An electron in a hard sphere with a cubic field

In atomic units and without spin, H = ½p² + 20(x⁴ + y⁴ + z⁴ − 3x²y² − 3y²z² − 3z²x²) in the continuum ball r < 1, with ψ = 0 at its wall. Enclose E, the lowest level with L_z ≡ 0 mod 4, even parity in y and odd parity in z. Levels are counted within that sector.

Bounds are rounded outwards (lower ones and floors down, upper ones up). Gaps come from the printed numbers.

Split off U = 20(x⁴ + y⁴ + z⁴ − 3x²y² − 3y²z² − 3z²x²), which is at least −40/3 in the ball. The rest separates, and local energies bound its first levels:
level | orbital (m) | at least | with U = −40/3
1 | 2p (0) | 10.09 | −3.25
2 | 4f (0) | 24.41 | 11.07
3 | 3p (0) | 29.83 | 16.49
4 | 6h (0) | 43.76 | 30.42

Try f = r(1 − r)Y(1, 0), where Y(ℓ, m) are normalized spherical harmonics with Condon–Shortley signs, taken real and going as cos mφ.
  (x⁴ + y⁴ + z⁴ − 3x²y² − 3y²z² − 3z²x²)Y(1, 0) = r⁴[(4√21/63)Y(3, 0) + (√1155/231)Y(5, 4) + (5√33/99)Y(5, 0)], and ⟨r⁴⟩ = 7/33.
With ⟨½p²⟩ = 21/2, E ≤ 10.5, and the variance is 35.61. Temple's bound E ≥ ⟨H⟩ − variance/(ρ − ⟨H⟩) needs a floor ρ under level 2 but above ⟨H⟩, and 11.07 is one.

To raise it, replace U by sU − (40/3)(1 − s), so that every level rises with s. A floor ρ for one level then stays valid at larger s. There, each negative root of (H − ρ)v = μ(H − ρ)²v in a basis gives a floor ρ + 1/μ for one of the levels below (Lehmann). With 100 polynomials, and each s chosen beforehand from their Ritz values:
s | floor used | new floors, from level 1 | seconds, given the matrices
1 | 30.42 for level 4 | 9.92, 24.98, 29.86 | 0.007
With ρ = 24.98 as the floor for level 2, the single function f gives about 10.500 − 35.61/14.48, so E ≥ 8.0. Two orthogonal functions, each normalized, do better:
function | row of H | row of H² | coefficient
r(1 − r)Y(1, 0) | 10.500, 2.711 | 145.861, 223.697 | 30
r(1 − r)(r − 5/8)Y(1, 0) | 2.711, 32.700 | 223.697, 1605.929 | −5
That mixture has ⟨H⟩ ≈ 9454.2/925 ≈ 10.221, ⟨H²⟩ ≈ 104314.025/925 ≈ 112.772 and variance 8.30, so 9.65 ≤ E ≤ 10.23.

Lehmann's lower bound is Temple's for the best mixture. Here it and Ritz's upper bound use polynomials in r, x, y and z that vanish at the wall, and Δ ≈ 15.1 is the distance to level 2.
degree | functions | Lehmann from 11.07 | Lehmann from 24.98 | Ritz | gap/Δ | seconds, given the matrices
2 | 1 | −52 | 8.0 | 10.6 | 0.17 | 0.006
3 | 2 | 0.5 | 9.66 | 10.18 | 0.034 | 0.005
4 | 4 | 6.7 | 9.80 | 10.01 | 0.014 | 0.004
5 | 6 | 7.7 | 9.83 | 10.00 | 0.011 | 0.004
6 | 10 | 8.8 | 9.873 | 9.941 | 0.0045 | 0.004
8 | 20 | 9.896 | 9.9269 | 9.9283 | 9.3e-5 | 0.005
10 | 35 | 9.9228 | 9.92769 | 9.92808 | 2.6e-5 | 0.005
12 | 56 | 9.927975 | 9.9280374 | 9.9280422 | 3.2e-7 | 0.006

The best function has ⟨x⁴ + y⁴ + z⁴ − 3x²y² − 3y²z² − 3z²x²⟩ ≈ −0.0163 (f has 0), and its largest weights are 0.9918 on Y(1, 0), 0.0064 on Y(3, 0), 0.0012 on Y(5, 0), 5.3e-4 on Y(5, 4) and 1.1e-5 on Y(7, 0) (uncertified).

Scaling the applied field:
factor | steps in s | level 2's floor before | after | lower | upper
0.1 | 0 | 23.07 | 23.07 | 10.0935 | 10.0936
0.3 | 1 | 20.41 | 24.67 | 10.0796 | 10.0797
0.7 | 1 | 15.07 | 24.90 | 10.0119 | 10.0120
1 | 1 | 11.07 | 24.98 | 9.9280 | 9.9281
1.3 | 2 | 7.07 | 24.99 | 9.8165 | 9.8166